Local energies for atoms coupled to cavities on a wheel with seven spokes

The bonds ⟨ij⟩ are 1–2, 1–7, 1–8, 2–3, 2–8, 3–4, 3–8, 4–5, 4–8, 5–6, 5–8, 6–7, 6–8, 7–8. N bosonic excitations hop by −Σ t(bᵢ†bⱼ + bⱼ†bᵢ). On sites 1, 2, 3, 4, 5, 6 and 7 a two-level atom holds at most one, at energy δ, and elsewhere a cavity holds any number, at energy 0. Enclose the lowest eigenvalue E₀ for
  (a) N = 3; t = 1; δ = −6
  (b) N = 3; t = 3 on 1–2, 1–7, 2–3, 3–4, 4–5, 5–6, 6–7 and 2 elsewhere; δ = −8

Bounds are rounded outwards (lower ones down, upper ones up). Percentages come from the rounded numbers as printed.

(a) Use the symmetric wavefunction ψ of the N positions, labelled by the sites' occupations. A hop from a site with n bosons then carries a factor n. No off-diagonal element is positive, so by Perron–Frobenius some ground state is nonnegative and has every symmetry. Up to the site permutations (1 2 3 4 5 6 7) and (1 2)(3 7)(4 6), the amplitudes (with their weights) are ψ₁ on 11100000 (42), ψ₂ on 11010000 (84), ψ₃ on 11001000 (42), ψ₄ on 11000001 (42), ψ₅ on 10101000 (42), ψ₆ on 10100001 (42), ψ₇ on 10010001 (42), ψ₈ on 10000002 (21), ψ₉ on 00000003 (1). The weight w counts the configurations that share an amplitude, times N!/Π nᵢ!. H is symmetric for the squared norm Σ wψ², and ⟨H⟩ = Σ wψ(Hψ)/Σ wψ². On the amplitudes, H acts as
  (Hψ)₁ = −18ψ₁ − 2ψ₂ − 2ψ₄ − ψ₆
  (Hψ)₂ = −ψ₁ − 19ψ₂ − ψ₃ − ψ₄ − ψ₅ − ψ₆ − ψ₇
  (Hψ)₃ = −2ψ₂ − 18ψ₃ − ψ₄ − 2ψ₅ − 2ψ₇
  (Hψ)₄ = −2ψ₁ − 2ψ₂ − ψ₃ − 12ψ₄ − 2ψ₆ − 2ψ₈
  (Hψ)₅ = −2ψ₂ − 2ψ₃ − 20ψ₅ − 2ψ₆ − ψ₇
  (Hψ)₆ = −ψ₁ − 2ψ₂ − 2ψ₄ − 2ψ₅ − 12ψ₆ − 2ψ₇ − 2ψ₈
  (Hψ)₇ = −2ψ₂ − 2ψ₃ − ψ₅ − 2ψ₆ − 14ψ₇ − 2ψ₈
  (Hψ)₈ = −4ψ₄ − 4ψ₆ − 4ψ₇ − 8ψ₈ − ψ₉
  (Hψ)₉ = −21ψ₈
The row sums are −23, −25, −25, −21, −27, −23, −23, −21, −21, so E₀ ≥ −27 (Gershgorin).

For any positive ψ, the lowest level is a weighted average of the entry-by-entry ratios Hψ/ψ, as the overlap of ψ with that nonnegative ground state shows. So the least ratio is a lower bound (Barta), while ⟨H⟩ is an upper bound. ψ = (3, 4, 4, 3, 5, 3, 3, 3, 3) gives Hψ = (−71, −97, −99, −66, −125, −75, −75, −63, −63), with ratios of about −23.67, −24.25, −24.75, −22, −25, −25, −25, −21, −21. The least gives E₀ ≥ −25, and ⟨H⟩ = (−8946 − 32592 − 16632 − 8316 − 26250 − 9450 − 9450 − 3969 − 189)/(378 + 1344 + 672 + 378 + 1050 + 378 + 378 + 189 + 9) ≤ −24.2449.

ψ = (9, 14, 15, 8, 20, 11, 11, 8, 7) gives Hψ = (−217, −340, −368, −195, −491, −263, −270, −191, −168), with ratios of about −24.11, −24.29, −24.53, −24.375, −24.55, −23.91, −24.55, −23.875, −24. The least gives E₀ ≥ −24.55, and ⟨H⟩ = (−82026 − 399840 − 231840 − 65520 − 412440 − 121506 − 124740 − 32088 − 1176)/(3402 + 16464 + 9450 + 2688 + 16800 + 5082 + 5082 + 1344 + 49) ≤ −24.3729.

Hence −24.55 ≤ E₀ ≤ −24.3729, a gap of 2.8% of the trial energy's depth below the best unsymmetrized configuration (at −18). Numerically (uncertified) E₀ ≈ −24.3794, so the lower bound has 96% of the slack.

(b) Now
  (Hψ)₁ = −24ψ₁ − 6ψ₂ − 4ψ₄ − 2ψ₆
  (Hψ)₂ = −3ψ₁ − 27ψ₂ − 3ψ₃ − 2ψ₄ − 3ψ₅ − 2ψ₆ − 2ψ₇
  (Hψ)₃ = −6ψ₂ − 24ψ₃ − 2ψ₄ − 6ψ₅ − 4ψ₇
  (Hψ)₄ = −4ψ₁ − 4ψ₂ − 2ψ₃ − 16ψ₄ − 6ψ₆ − 4ψ₈
  (Hψ)₅ = −6ψ₂ − 6ψ₃ − 30ψ₅ − 4ψ₆ − 2ψ₇
  (Hψ)₆ = −2ψ₁ − 4ψ₂ − 6ψ₄ − 4ψ₅ − 16ψ₆ − 6ψ₇ − 4ψ₈
  (Hψ)₇ = −4ψ₂ − 4ψ₃ − 2ψ₅ − 6ψ₆ − 22ψ₇ − 4ψ₈
  (Hψ)₈ = −8ψ₄ − 8ψ₆ − 8ψ₇ − 14ψ₈ − 2ψ₉
  (Hψ)₉ = −42ψ₈
The row sums are −36, −42, −42, −36, −48, −42, −42, −40, −42, so E₀ ≥ −48.

ψ = (3, 4, 5, 3, 6, 4, 5, 4, 4) gives Hψ = (−116, −174, −206, −126, −260, −174, −198, −160, −168), with ratios of about −38.67, −43.5, −41.2, −42, −43.33, −43.5, −39.6, −40, −42. The least gives E₀ ≥ −87/2 = −43.5, and ⟨H⟩ = (−14616 − 58464 − 43260 − 15876 − 65520 − 29232 − 41580 − 13440 − 672)/(378 + 1344 + 1050 + 378 + 1512 + 672 + 1050 + 336 + 16) ≤ −41.9625.

ψ = (8, 13, 15, 9, 20, 13, 14, 11, 11) gives Hψ = (−332, −552, −632, −380, −848, −538, −582, −464, −462), with ratios of about −41.5, −42.46, −42.13, −42.22, −42.4, −41.38, −41.57, −42.18, −42. The least gives E₀ ≥ −552/13 ≥ −42.4616, and ⟨H⟩ = (−111552 − 602784 − 398160 − 143640 − 712320 − 293748 − 342216 − 107184 − 5082)/(2688 + 14196 + 9450 + 3402 + 16800 + 7098 + 8232 + 2541 + 121) ≤ −42.1008.

Hence −42.4616 ≤ E₀ ≤ −42.1008, a gap of 2.0% of the trial energy's depth below the best unsymmetrized configuration (at −24). Numerically E₀ ≈ −42.1096, so the lower bound has 98% of the slack.